A particle in a floor plan of 14 rectangles

· A B · ·
· C D E F
G H · · ·
I J K · ·
L M N · ·

The columns are 2, 2, 3, 4 and 3 wide, and the rows, from the top, 2, 2, 1, 4 and 2 high. Bound the lowest eigenvalue λ of the continuum −∇² in the lettered region, with ψ = 0 on its walls. Which shared edges matter most to the lower bound?

Bounds are rounded outwards (lower ones down, upper ones up). Gaps and losses come from the printed bounds.

Enlarging the region lowers λ, so the enclosing 14×11 box gives λ ≥ π²(1/196 + 1/121) ≥ 0.1319. Rounding it into a disc of the same area 80 also lowers it (Faber–Krahn), so λ ≥ 2.4048²π/80 ≥ 0.2271. Along a wall-to-wall chord of length ℓ, the kinetic energy is at least π²/ℓ² per unit probability. Summed over the axis-parallel chords through a point, 1/ℓ² is 1/144 + 1/121 = 265/17424 in C; 1/121 + 1/49 = 170/5929 in J and M; 1/49 + 1/49 = 2/49 in I and L; 1/49 + 1/36 = 85/1764 in K and N; 1/121 + 1/25 = 146/3025 in A; 1/144 + 1/16 = 5/72 in D; and no less in B, E, F, G and H. So λ ≥ 265π²/17424 ≥ 0.1501.

The inscribed 7×6 rectangle IJKLMN gives λ ≤ 85π²/1764 ≤ 0.4756. A better trial state mixes the normalized ground states of three rectangles, each extended by zero: u₁ on IJKLMN (7×6, level 0.4756), u₂ on GHIJLM (4×7, level 0.8183) and u₃ on ACHJM (2×11, level 2.549). Where they overlap, (∫uᵢuⱼ, ∫∇uᵢ·∇uⱼ) is (0.671, 0.271) for u₁u₂; (0.431, 0.123) for u₁u₃; (0.465, 0.326) for u₂u₃. These are rounded to the safe side, and ψ = 20u₁ + 2u₂ + u₃ has ∫ψ² ≥ 477.78 and ∫|∇ψ|² ≤ 223.9662, so λ ≤ 0.4688.

Hersch's method gives each shared edge its own number p, and adds p∫ψ² over that edge to the energy on one side and −p∫ψ² on the other, which changes nothing in total. Each rectangle then separates into intervals with these Robin coefficients at their ends (∞ at walls), and λ is at least the lowest rectangle's level. The table gives each interval's two coefficients and its ground state, with rounded constants and coordinates measured within the rectangle, and adds up the exact levels, each rounded down.

rectangle | x ends: ground state | y ends: ground state | level ≥
A | (∞, −0.25): sin(0.583x) | (−0.44, ∞): sin(0.296(2−y)) | 0.339 + 0.087 = 0.426
B | (0.25, ∞): sin(0.647(3−x)) | (−0.49, ∞): sin(0.122(2−y)) | 0.418 + 0.014 = 0.432
C | (∞, 0.78): sin(1.09x) | (−0.86, 0.44): cosh(0.877(2−y) + 0.55) | 1.198 − 0.770 = 0.428
D | (−0.78, 1.43): sinh(0.776(3−x) + 0.61) | (∞, 0.49): sin(1.01y) | −0.602 + 1.022 = 0.420
E | (−1.43, 1.43): exp(−1.43x) | (∞, ∞): sin(πy/2) | −2.045 + 2.467 = 0.422
F | (−1.43, ∞): sinh(1.43(3−x)) | (∞, ∞): sin(πy/2) | −2.044 + 2.467 = 0.423
G | (∞, −0.75): sinh(0.644x) | (−0.7, ∞): sin(0.921(1−y)) | −0.415 + 0.847 = 0.432
H | (0.75, ∞): sin(1.09(2−x)) | (−0.87, 0.86): cosh(0.872(1−y) + 2.5) | 1.182 − 0.761 = 0.421
I | (∞, −0.33): sin(0.488x) | (0.35, 0.7): sin(0.427(4−y) + 0.55) | 0.238 + 0.182 = 0.420
J | (0.33, 0.18): cos(0.480x − 0.60) | (0.33, 0.87): sin(0.438(4−y) + 0.47) | 0.230 + 0.191 = 0.421
K | (−0.18, ∞): sin(0.374(3−x)) | (0.35, ∞): sin(0.537(4−y)) | 0.139 + 0.288 = 0.427
L | (∞, −0.35): sin(0.460x) | (∞, −0.35): sin(0.460y) | 0.211 + 0.211 = 0.422
M | (0.35, 0.08): cos(0.432x − 0.68) | (∞, −0.33): sin(0.488y) | 0.186 + 0.238 = 0.424
N | (−0.08, ∞): sin(0.467(3−x)) | (∞, −0.35): sin(0.460y) | 0.218 + 0.211 = 0.429

Hence λ ≥ 0.420, set by D and I. Subdividing tightens this. Each row below uses the optimal p on its grid for the lower bound, and Rayleigh–Ritz with piecewise biquadratic functions for the upper one. Graded parts grow as 1:3:5:… from both ends.

parts per side | numbers p | functions | lower | upper | gap/upper | time
1 | 17 | 35 | 0.424 | 0.443 | 4.3% | 8 ms
2 equal | 90 | 181 | 0.4305 | 0.4398 | 2.1% | 20 ms
4 equal | 404 | 809 | 0.4344 | 0.4389 | 1.0% | 50 ms
8 equal | 1704 | 3409 | 0.4365 | 0.4385 | 0.46% | 0.2 s
8 graded | 1704 | 3409 | 0.43736 | 0.43831 | 0.22% | 0.2 s
16 graded | 6992 | 13985 | 0.43799 | 0.43827 | 0.064% | 0.7 s

The certificate's 0.420 closes 91% of the gap between Faber–Krahn's 0.2271 and the upper bound 0.43827.

The undivided rectangles give 0.4243 with optimal p. Here one edge at a time is held at p = 0, a plain Neumann cut, and the others are re-optimized.

edge | size of its best p | λ ≥ | loss
I–J | 0.33 | 0.3525 | 0.0718
H–J | 0.87 | 0.3634 | 0.0609
J–K | 0.19 | 0.3756 | 0.0487
J–M | 0.33 | 0.3923 | 0.0320
K–N | 0.36 | 0.3940 | 0.0303
G–I | 0.70 | 0.4108 | 0.0135
C–H | 0.86 | 0.4157 | 0.0086
I–L | 0.35 | 0.4163 | 0.0080
G–H | 0.76 | 0.4165 | 0.0078
L–M | 0.35 | 0.4171 | 0.0072
C–D | 0.78 | 0.4219 | 0.0024
M–N | 0.08 | 0.4237 | 0.0006
B–D | 0.50 | 0.4238 | 0.0005
A–C | 0.44 | 0.4242 | 0.0001

No other edge costs more than the last row. The largest p, 1.43 at E–F (tied with one other), isn't the most needed: its two rectangles hold <0.1% of the best trial state, and those of I–J hold 57%.